Lower bounds from smaller clusters, for charges (+3, −1, −1, −1) of masses (∞, 5, 2, 1) in a plane

Four point charges move in a continuous plane, with H = Σ pᵢ²/2mᵢ + Σᵢ<ⱼ qᵢqⱼ/rᵢⱼ and ħ = 1. Particles 1 to 4 have charges +3, −1, −1, −1 and masses ∞, 5, 2, 1. E is the bottom of the spectrum. Labels such as 12 name groups of particles. Bound E by splitting H.

Bounds are rounded outwards (lower ones down, upper ones up). Gaps, and percentages of them, come from the printed numbers.

If H is split into pieces, E is at least the sum of their ground energies. An attraction −g/r with kinetic energy νk²/2, where the momentum k is conjugate to the separation, has the ground energy −2g²/ν. An isolated pair has ν = 1/mᵢ + 1/mⱼ:
attracting pairs | g | ν | energy alone
12 | 3 | 0.2 | −90
13 | 3 | 0.5 | −36
14 | 3 | 1 | −18

Drop the repulsions (23, 24, 34) and divide each particle's kinetic energy equally among its attractions. Rounded down, the pairs get ν₁₂ = 0.2; ν₁₃ = 0.5; ν₁₄ = 1, so E ≥ −2[9/0.2 + 9/0.5 + 9/1] = −144.00. Letting each k mix in the other particles' momenta was found to gain under 2%.

A triple can also keep part of a repulsion. Each takes a positive part of the kinetic form, which fixes its three ν (rounded here, with their shares of the isolated values; the rest of each is spent in triples that lack that pair). Its energy is at least inf (hφ)/φ for its Hamiltonian h and any φ > 0 (Barta). Here log φ is a polynomial of 255 terms in compactified distances, and Bernstein expansions verify the infimum. With optimized shares:
123: potential −2.43/r₁₂ − 2.28/r₁₃ + 1/r₂₃, with ν₁₂ = 0.1618 (81%), ν₁₃ = 0.3565 (71%), ν₂₃ = 0.5107 (73%). Its pair 12 alone would have −72.99, and the triple is above −84.730.
124: potential −0.57/r₁₂ − 1.41/r₁₄ + 1/r₂₄, with ν₁₂ = 0.03815 (19%), ν₁₄ = 0.35604 (36%), ν₂₄ = 0.37275 (31%). Its pair 12 alone would have −17.03, and the triple is above −18.315.
134: potential −0.72/r₁₃ − 1.59/r₁₄ + 1/r₃₄, with ν₁₃ = 0.1433 (29%), ν₁₄ = 0.6415 (64%), ν₃₄ = 0.7247 (48%). Its pair 14 alone would have −7.882, and the triple is above −9.120.
So E ≥ −84.730 − 18.315 − 9.120 ≥ −112.17.

From above, 200 correlated Gaussians give E ≤ −111.39, in ball arithmetic. Relative to that energy:
pieces | E ≥ | gap | seconds
pairs, equal shares | −144.00 | 29% | –
triples | −112.17 | 0.70% | 76
Thus −112.17 ≤ E ≤ −111.39, from the row for triples. Triples close 98% of the gap that pairs leave.

The rest is uncertified. The triples' own trial energies add up to −111.64, so up to about 68% of their gap comes from bounding them, and the rest from the splitting. With the repulsions dropped, the best triples would give about −144. In the Gaussian state the repulsion is 14.7 (23), 5.44 (24) and 4.47 (34), or 75% of the pairs' gap of 32.61. Each triple's mean in that state exceeds its bound. The last column is the loss, relative to |E|, of the best splitting without that triple and its copies.
triple | mean | excess, over all copies | loss without it
123 | −84.359 | 0.371 | 15%
124 | −18.127 | 0.188 | 6.6%
134 | −8.913 | 0.207 | 4.8%

The relaxations' optimal ⟨1/r⟩, beside the Gaussian state's:
pairs | coupling | triples' optimum | Gaussians
12 | −3 | 59 | 58.8
13 | −3 | 18 | 18.0
14 | −3 | 6.0 | 5.76
23 | +1 | 15 | 14.7
24 | +1 | 5.5 | 5.44
34 | +1 | 4.4 | 4.47